15 + 4 unequal charges on the sphere S³ with the logarithmic repulsion −ln r

19 classical particles lie on the unit sphere in ℝ⁴: 15 of kind A with charge q = 1 and 4 of kind B with charge q = 2. A pair at chord distance r has the energy qq′ times −ln r. Enclose the lowest total energy E₀.

Bounds are rounded outwards (lower ones down, upper ones up). Unless stated otherwise, gaps come from the printed bounds.

With t = x·y = 1 − r²/2, two unit charges have f(t) = −½ ln(2 − 2t). The zonal polynomials of S³ are P₁ = t, P₂ = (4t² − 1)/3, P₃ = 2t³ − t, P₄ = (16t⁴ − 12t² + 1)/5, … By the addition theorem, Σ_ij z_i z_j P_k(t_ij) ≥ 0 for any weights z.

First take z = q. Then any h = Σ c_k P_k ≤ f with c₁, c₂, … ≥ 0 gives E₀ ≥ [529c₀ − 31h(1)]/2, as Σq = 23 and Σq² = 31. That is the Delsarte–Yudin problem for M = 529/31 ≈ 17.065 equal particles. If their low multipoles vanished, a particle's partners would have Σ t^j = M⟨t^j⟩ − 1, with the uniform average ⟨t^j⟩, that is −1, 3.2661, −1, 1.1331, −1, … The best h of degree m touches f at the nodes t of their Gauss or Radau rule, with weights w, and proves 15.5 Σ w f. The table uses the unrounded t and w.
m | t (w) | f(t) | lower bound
1 | −0.062 (16.06) | −0.3768 | −93.9
2 | −1 (2.97), 0.150 (13.09) | −0.6931, −0.2651 | −85.71
3 | −0.575 (6.93), 0.327 (9.14) | −0.5738, −0.1489 | −82.690
4 | −1 (0.66), −0.466 (7.1), 0.358 (8.3) | −0.6931, −0.5378, −0.1251 | −82.409

A single h touches f at the same t for all pairs, whatever their charges. Instead give pairs of the kinds a and b their own h_ab = c_ab + Σ G_k[a, b] P_k ≤ f. If the matrices G_k are positive semidefinite, each multipole term T_k = ½ Σ_ij q_i q_j G_k[a_i, a_j] P_k(t_ij) is nonnegative, and E is a constant plus Σ_pairs qq′(f − h_ab) + Σ T_k. A certificate of degree 4, checked in interval arithmetic, is
h_AA = −0.268121 + 0.60755 P₁ + 0.26428 P₂ + 0.11583 P₃ + 0.03406 P₄
h_AB = −0.274416 + 0.58432 P₁ + 0.23004 P₂ + 0.08222 P₃ + 0.01662 P₄
h_BB = −0.281739 + 0.56199 P₁ + 0.20024 P₂ + 0.05837 P₃ + 0.00811 P₄
The G_k pass an exact positivity test, with determinants 7.2×10⁻⁶, 1.0×10⁻⁶, 8.7×10⁻⁷, 2.2×10⁻⁹. The constant is qq′c_ab for each pair, less ½q² Σ_k G_k[a, a] for each particle:
E₀ ≥ 105 × (−0.268121) + 120 × (−0.274416) + 24 × (−0.281739) − 7.5 × 1.02172 − 8 × 0.82871 = −82.136941.

Semidefinite programs give the best certificates. The middle columns are the dual optimum's nearest shell with at least 0.05 partners, as t (partners), and are uncertified.
degree | A around A | A around B | B around B | lower bound | seconds
1 | −0.029 (14) | −0.078 (15) | −0.129 (3) | −93.8 | 0.04
2 | 0.203 (11.73) | 0.124 (11.43) | 0.038 (3) | −85.61 | 0.07
4 | 0.475 (6.13) | 0.284 (9.09) | 0.121 (1.87) | −82.1361 | 0.1
5 | 0.461 (6.91) | 0.318 (6.56) | 0.151 (3) | −82.092 | 0.1
9 | 0.462 (6.78) | 0.318 (6.87) | 0.146 (2.82) | −82.091 | 0.3
16 | 0.462 (6.78) | 0.318 (6.87) | 0.146 (2.82) | −82.0902 | 0.6

The best of 800 numerical descents has its nearest pairs in these ranges (up to four in a row).
pairs | t (partners) | energy of all such pairs
A around A | 0.58 to 0.35 (5.47), 0.17 to 0.16 (0.53), 0.03 (0.27), −0.09 to −0.12 (0.8) | −32.2438
A around B | 0.4 to 0.13 (8.5), −0.26 to −0.28 (1), −0.38 to −0.44 (1.5), −0.5 to −0.58 (2.25) | −39.9484
B around B | 0.15 (1), 0.08 (0.5), −0.05 (0.5), −0.73 (1) | −9.7863
So −82.0902 ≤ E₀ ≤ −81.9785. Relative to the correlation energy (the 19.73 saved over random positions), the gap is 2.2% with a single h of degree 4, and with matrices 60% at degree 1, 18% at 2, 0.80% at 4, 0.58% at 5, 0.57% at 9 and 0.57% at 16.

From unrounded values, the last gap comes from f − h on AB pairs (26%), f − h on AA pairs (25%), T₅ (17%), T₄ (11%) and other terms, each no larger (21% in all). In the degree-16 certificate, the top eigenvectors of G₁, G₂, …, times the charges, weight a B 1.91, 1.69, 1.3, 0.65 times as much as an A, against the charge ratio 2.